Quantum Max Cut on a graph with 7 vertices and 14 edges

On 7 qubits, hᵢⱼ = (1 − SWAPᵢⱼ)/2 projects on a singlet. Bound the top eigenvalue λ of Σ hᵢⱼ over the 14 edges 1–2, 1–5, 1–6, 2–3, 2–7, 3–4, 3–6, 3–7, 4–5, 4–6, 4–7, 5–6, 5–7, 6–7.

Bounds are rounded outwards (lower ones down, upper ones up). Percentages come from the printed bounds, and the share of λ that the matching achieves is rounded down.

Any state's score bounds λ from below. A maximum cut, {1,3,5,7} | {2,4,6}, misses 1–5, 3–7, 4–6, 5–7, and scores 10/2 as a product state. Singlets on the matching 1–6, 2–7, 3–4 leave 1/4 on the other edges, and score 3 + 11/4 = 5.75.

From above, a star of d edges has Σh ≤ (d+1)/2, so the positive parts of 2⟨h⟩ − 1 form a fractional matching. Its dual, yᵢ + yⱼ ≥ 1 with y = 1/2 on every vertex, gives λ ≤ (14 + 3.5)/2 = 8.75.

Squares of Hermitian operators are nonnegative, and expand by h² = h and {hᵢⱼ, hᵢₖ} = (hᵢⱼ + hᵢₖ − hⱼₖ)/2. Images are under (1 2)(3 5)(6 7).
  (9 − 4(h₁₂ + h₁₅) − 5h₁₆)² = 81 − 38(h₁₂ + h₁₅) − 45h₁₆ − 8h₂₅ − 10(h₂₆ + h₅₆), weight 3, 2 images
  (5 − 3(h₃₄ + h₄₅) − 2(h₄₆ + h₄₇))² = 25 − 10.5(h₃₄ + h₄₅) − 8(h₄₆ + h₄₇) − 4.5h₃₅ − 3(h₃₆ + h₃₇ + h₅₆ + h₅₇) − 2h₆₇, weight 7
  (2 − (h₁₅ + h₄₅ + h₅₆ + h₅₇))² = 4 − 1.5(h₁₅ + h₄₅ + h₅₆ + h₅₇) − 0.5(h₁₄ + h₁₆ + h₁₇ + h₄₆ + h₄₇ + h₆₇), weight 67, 2 images
  (8 − 3(h₁₆ + h₃₆ + h₄₆ + h₅₆) − 4h₆₇)² = 64 − 19.5(h₁₆ + h₃₆ + h₄₆ + h₅₆) − 24h₆₇ − 4.5(h₁₃ + h₁₄ + h₁₅ + h₃₄ + h₃₅ + h₄₅) − 6(h₁₇ + h₃₇ + h₄₇ + h₅₇), weight 3, 2 images
  (3 − 2(h₃₄ + h₃₆ + h₄₆))² = 9 − 6(h₃₄ + h₃₆ + h₄₆), weight 5, 2 images
The weighted sum is ≥ 0, with constant 2×3×81 + 7×25 + 2×67×4 + 2×3×64 + 2×5×9 = 1671. Dropping non-edges, each coefficient of −h should reach 228:
  1–2: 2×3×38 = 228
  1–5, 2–3: 3×38 + 67×1.5 + 3×4.5 = 228
  1–6, 2–7: 3×45 + 67×0.5 + 3×19.5 = 227, short by 1 each
  3–4, 4–5: 7×10.5 + 67×1.5 + 2×3×4.5 + 5×6 = 231
  3–6, 5–7: 7×3 + 67×1.5 + 3×19.5 + 3×6 + 5×6 = 228
  3–7, 5–6: 3×10 + 7×3 + 67×1.5 + 3×6 + 3×19.5 = 228
  4–6, 4–7: 7×8 + 2×67×0.5 + 3×19.5 + 3×6 + 5×6 = 229.5
  6–7: 7×2 + 2×67×0.5 + 2×3×24 = 225, short by 3
Since h ≤ 1, λ ≤ (1671 + 5)/228 < 7.3509.

Diagonalization certifies 6.64445 ≤ λ ≤ 6.64446. Measured from the lower end, the stars are 32% off and these squares 11%. At level k of a hierarchy, a semidefinite program finds the best sum of squares of degree-k polynomials in Paulis or swaps:
  Pauli level 1 (12 moments): λ ≤ 8.7773, 32% off
  swap level 1 (69 moments): λ ≤ 6.9380, 4.4% off
  Pauli level 2 (69 moments): λ ≤ 6.8874, 3.7% off
  swap level 2 (125 moments, 0.7 s): λ ≤ 6.64446, <0.001% off

Uncertified ⟨h⟩ at swap level 1 (in brackets, the top eigenstate), for one edge of each symmetry class: 0.68 (0.58) on 1–2, 0.54 (0.67) on 1–5, 0.63 (0.56) on 1–6, 0.65 (0.47) on 3–4, 0.52 (0.73) on 3–6, 0.23 (0.16) on 3–7, 0.26 (0.18) on 4–6, 0.59 (0.53) on 6–7. The relaxation puts 7.816 on the 21 pairs within {1…7}, where a total spin ≥ 1/2 allows (7 − 1)(7 + 3)/8 = 7.5. That constraint alone gives 6.7305, closing 71% of the gap.

Total spin 7/2 scores 0. For each lower total spin S, the top eigenvalue, and its bound from swap level 1 with ⟨hS²⟩ = S(S+1)⟨h⟩ imposed:
  S = 5/2, irrep [6,1], dimension 7 − 1 = 6: x/2 ≈ 3.241, where x³ − 14x² + 62x − 86 = 0; bound 3.241
  S = 3/2, irrep [5,2], dimension 21 − 7 = 14: 5.412; bound 5.464
  S = 1/2, irrep [4,3], dimension 35 − 21 = 14: 6.644; bound 6.719
Only S = 1/2 has a bound reaching λ.

By the printed squares alone, the matching achieves 5.75/7.3509 ≥ 78.2% of λ.